A donor with mass ratio 2, m = 1: a lower bound from the local energy, built term by term

An electron moves at distance r from a charge 1 fixed at the origin, and at distance ρ from the z axis. Its mass is 2 along z and 1 across, so throughout, the z terms of ∇² and of products of gradients are divided by 2. E is the lowest level with angular momentum 1 about the z axis. In the crystal's effective atomic units
  H = −∇²/2 + V, with V = −1/r.
A large variational calculation gives E ≈ −0.141701 (computed), and the continuum for this symmetry starts at 0. The task is to prove a lower bound without a basis set.

The configurations are 0 ≤ ρ ≤ r. The lowest state is unique and has no nodes beyond those that its symmetry forces, so it is χ times a function of r and ρ, where χ = x + iy. As ∇²χ = 0, ∇²(χf) = χΔf, where Δf = ∇²f + 2∇χ·∇f/χ. Then
  |∇r|² = 1/2 + ρ²/(2r²), |∇ρ|² = 1, ∇r·∇ρ = ρ/r, Δr = 4/r − ρ²/(2r³), Δρ = 3/ρ.

The local energy of φ = χ exp(−S) is
  W = Hφ/φ = V + ΔS/2 − |∇S|²/2.
For any state ψ of this form, integration by parts gives ⟨ψ|H − W|ψ⟩ = ∫|∇ψ − ψ∇φ/φ|²/2 ≥ 0, so E ≥ inf W (Barta's inequality). Here S must be finite inside the region. It may have cusps, but no kink across a surface, which would add a delta function to W. W is concave in the coefficients of S, so optimizing them is a convex problem with one constraint for each configuration, and only a few constraints are active. Adding a multiple of f to S changes W at the rate Δf/2 − ∇S·∇f. It can raise the best bound by at most its coefficient times the sum of these rates, weighted by the active constraints' Lagrange multipliers. Limits are for ε → 0⁺. Where W diverges, the constraint is that its leading coefficient is not negative, and the rates are those of that coefficient. The rates use the printed coefficients. Multipliers and optimized values are only computed. The multipliers add up to 1, apart from those where W diverges, and negligible ones are left out. “Proved” means that W ≥ the bound, with its denominators cleared, was verified rigorously for all configurations by Bernstein subdivision. Proved bounds are rounded down, and the gaps and their percentages come from the bounds and E as printed.

Start with S = αr, for which
  W = (2α − 1)/r − αρ²/(4r³) − α²/4 − α²ρ²/(4r²).
With α = 0.572, E ≥ −0.164 is proved, which leaves a gap of 0.022 to the computed E.
At the optimum, the active constraints are:
  (1) r = 2, ρ = 2 (perpendicular to the axis): W = −α²/2 + 7α/8 − 1/2, multiplier 0.65
  (2) r = 1/ε, ρ = 1/ε (far away, perpendicular to the axis): W → −α²/2, multiplier 0.35
Constraint (1) lies on r = ρ, where
  W = (7α − 4)/(4ρ) − α²/2.

Each new term comes from a scan of simple ones, with constants sized from the variational wave function. Every candidate in turn is added, with all the coefficients roughly optimized, and one is picked by how much of the gap it closes, with a penalty for a long Δf. The other candidates shown are sampled afterwards, favouring those that gain, but leaving out any that beat it or nearly tie. Pairs of the candidates shown are tried too, though some may be skipped. A pair is kept only if it looks clearly better than those tried that include the term picked and have no tiny coefficient. The search also tries dropping a term that it added earlier, or changing any constant in it. These tries are reported only when they are adopted.

Round 1. About 70 candidates are tried for a term βf, including these:
  f = ρ⁴/(5 + r)², Δf = 24ρ²/(5 + r)² − 24ρ⁴/(r(5 + r)³) + ρ⁶/(r³(5 + r)³) + 3ρ⁶/(r²(5 + r)⁴) + 3ρ⁴/(5 + r)⁴. It makes ε²W → −2β² at r = 1/ε, ρ = 1/ε, so β = 0.
  f = ρ⁴/(10 + r)², Δf = 24ρ²/(10 + r)² − 24ρ⁴/(r(10 + r)³) + ρ⁶/(r³(10 + r)³) + 3ρ⁶/(r²(10 + r)⁴) + 3ρ⁴/(10 + r)⁴. It makes ε²W → −2β² at r = 1/ε, ρ = 1/ε, so β = 0.
  f = ρ²/(2 + r), Δf = 8/(2 + r) − 8ρ²/(r(2 + r)²) + ρ⁴/(2r³(2 + r)²) + ρ⁴/(r²(2 + r)³) + ρ²/(2 + r)³.
  f = ρ²/r, Δf = 8/r − 7ρ²/r³ + 3ρ⁴/(2r⁵).
  f = ρ³/r², Δf = 15ρ/r² − 17ρ³/r⁴ + 4ρ⁵/r⁶.
The rates are left out, because not all their weighted sums are reliable.
With all the coefficients optimized again:
  f | best β | bound
  ρ²/(2 + r) | −0.19 | −0.1505
  ρ²/r | −0.056 | −0.1543
  ρ³/r² | −0.041 | −0.1539
Keep ρ²/(2 + r), so that S = αr + βρ²/(2 + r).
With β = −0.187 and α = 0.73, E ≥ −0.1507 is proved, which leaves a gap of 0.0090.
At the optimum, the active constraints are:
  (1) r = 3, ρ = 3 (perpendicular to the axis): W = −0.5α² − 0.84αβ − 0.3528β² + 7α/12 + 0.422β − 1/3, multiplier 0.88
  (2) r = 7, ρ = 0 (along the axis): W = −α²/4 + 2α/7 + 4β/9 − 1/7, multiplier 0.12
Constraint (2) lies on ρ = 0, where
  W = (2α − 1)/r − α²/4 + 4β/(2 + r).

Round 2. About 70 candidates are tried for a term γf, including these:
  f = r/(5 + ρ²), Δf = 4/(r(5 + ρ²)) − ρ²/(2r³(5 + ρ²)) − 8r/(5 + ρ²)² − 4ρ²/(r(5 + ρ²)²) + 8rρ²/(5 + ρ²)³. It makes ε²W → −8γ²/6561 at r = 1/ε + 2, ρ = 2, so γ = 0.
  f = ρ²/(50 + ρ²), Δf = 20000/(50 + ρ²)³.
  f = ρ²/(r(2 + r)), Δf = 8/(r(2 + r)) − 7ρ²/(r³(2 + r)) + 3ρ⁴/(2r⁵(2 + r)) − 7ρ²/(r²(2 + r)²) + 3ρ⁴/(2r⁴(2 + r)²) + ρ²/(r(2 + r)³) + ρ⁴/(r³(2 + r)³).
  f = ρ³/r².
With all the coefficients optimized again:
  f | rates at (1), (2) | weighted sum | best γ | bound
  ρ²/(50 + ρ²) | −0.00068, 0.08 | 0.0090 | 0.79 | −0.1475
  ρ²/(r(2 + r)) | −0.049, 0.063 | −0.036 | −0.14 | −0.1470
  ρ³/r² | −0.24, 0 | −0.21 | −0.056 | −0.1442
Keep ρ³/r², so that S = αr + βρ²/(2 + r) + γρ³/r².
With γ = −0.056, β = −0.085 and α = 0.678, E ≥ −0.1443 is proved, which leaves a gap of 0.0026.
At the optimum, the active constraints are:
  (1) r = 3.8, ρ = 3.8 (perpendicular to the axis): multiplier 0.47
  (2) r = 2.79, ρ = 2.37 (at 58° to the axis): multiplier 0.47
  (3) r = 1/ε, ρ = 1/ε (far away, perpendicular to the axis): W → −α²/2 − αβ − αγ − β²/2 − βγ − γ²/2, multiplier 0.06

Round 3. About 70 candidates are tried for a term δf, including these:
  f = r²ρ²/(50 + r²), Δf = 8r²/(50 + r²) + 17ρ²/(50 + r²) − 21r²ρ²/(50 + r²)² − 4ρ⁴/(50 + r²)² + 4r⁴ρ²/(50 + r²)³ + 4r²ρ⁴/(50 + r²)³. It makes ε²W → −2δ² at r = 1/ε, ρ = 1/ε, so δ = 0.
  f = ln(50 + r²), Δf = 9/(50 + r²) − 2r²/(50 + r²)² − 2ρ²/(50 + r²)².
  f = ρ²/(5 + r), Δf = 8/(5 + r) − 8ρ²/(r(5 + r)²) + ρ⁴/(2r³(5 + r)²) + ρ⁴/(r²(5 + r)³) + ρ²/(5 + r)³.
  f = r/(20 + ρ²), Δf = 4/(r(20 + ρ²)) − ρ²/(2r³(20 + ρ²)) − 8r/(20 + ρ²)² − 4ρ²/(r(20 + ρ²)²) + 8rρ²/(20 + ρ²)³. It makes ε²W → −δ²/41472 at r = 1/ε + 2, ρ = 2, so δ = 0.
  f = r²/(2 + r), Δf = 9/(2 + r) − 6r/(2 + r)² − 3ρ²/(2r(2 + r)²) + r²/(2 + r)³ + ρ²/(2 + r)³.
  f = ρ³/(10 + r), Δf = 15ρ/(10 + r) − 10ρ³/(r(10 + r)²) + ρ⁵/(2r³(10 + r)²) + ρ⁵/(r²(10 + r)³) + ρ³/(10 + r)³. It makes ε²W → −2δ² at r = 1/ε, ρ = 1/ε, so δ = 0.
With all the coefficients optimized again:
  f | rates at (1), (2), (3) | weighted sum | best δ | bound
  ln(50 + r²) | −0.0016, 0.027, 0 | 0.012 | 0.24 | −0.14315
  ρ²/(5 + r) | −0.079, 0.17, −0.54 | 0.010 | 0.010 | −0.14420
  r²/(2 + r) | −0.056, 0.17, −0.54 | 0.021 | 0.083 | −0.14333
Keep ln(50 + r²), so that S = αr + βρ²/(2 + r) + γρ³/r² + δ ln(50 + r²).
With δ = 0.24, γ = −0.038, β = −0.133 and α = 0.6714, E ≥ −0.14319 is proved, which leaves a gap of 0.0015.
At the optimum, the active constraints are:
  (1) r = 7, ρ = 7 (perpendicular to the axis): multiplier 0.42
  (2) r = 3.02, ρ = 2.35 (at 51° to the axis): multiplier 0.36
  (3) r = 2, ρ = 2 (perpendicular to the axis): multiplier 0.22

Round 4. About 70 candidates are tried for a term ηf, including these:
  f = ρ², Δf = 8. It makes ε²W → −2η² at r = 1/ε, ρ = 1/ε, so η = 0.
  f = ρ²/(10 + r²), Δf = 8/(10 + r²) − 17ρ²/(10 + r²)² + 4r²ρ²/(10 + r²)³ + 4ρ⁴/(10 + r²)³.
  f = ln(10 + r), Δf = 4/(r(10 + r)) − ρ²/(2r³(10 + r)) − 1/(2(10 + r)²) − ρ²/(2r²(10 + r)²).
  f = ln(10 + ρ), Δf = 3/(ρ(10 + ρ)) − 1/(10 + ρ)². It makes εW → 3η/20 at r = 2 + ε, ρ = ε, so η ≥ 0.
  f = ρ⁴/r², Δf = 24ρ²/r² − 21ρ⁴/r⁴ + 4ρ⁶/r⁶. It makes ε²W → −2η² at r = 1/ε, ρ = 1/ε, so η = 0.
One more from the sample is left out, because its weighted sum of rates is unreliable.
With all the coefficients optimized again:
  f | rates at (1), (2), (3) | weighted sum | best η | bound
  ρ²/(10 + r²) | −0.027, 0.048, 0.023 | 0.011 | 0.085 | −0.14261
  ln(10 + r) | −0.0188, 0.00930, 0.0235 | 0.00062 | 0.34 | −0.14310
  ln(10 + ρ) | −0.0209, 0.0161, 0.0131 | −0.0001 | no gain (meaning under about 1% of what is left to gain)
Keep ρ²/(10 + r²), so that S = αr + βρ²/(2 + r) + γρ³/r² + δ ln(50 + r²) + ηρ²/(10 + r²).
With η = 0.09, δ = 0.47, γ = −0.045, β = −0.135 and α = 0.6393, E ≥ −0.14264 is proved, which leaves a gap of 0.00094.

In all, S = 0.6393r − 0.135ρ²/(2 + r) − 0.045ρ³/r² + 0.47 ln(50 + r²) + 0.09ρ²/(10 + r²)
gives E ≥ −0.14264. The gap is 4.2% of the first one, and 0.66% of the binding energy. Optimized, all the terms give −0.14261, and leaving out one that was added earlier would give:
  without ρ²/(2 + r): −0.1540
  without ρ³/r²: −0.1481
  without ln(50 + r²): −0.1440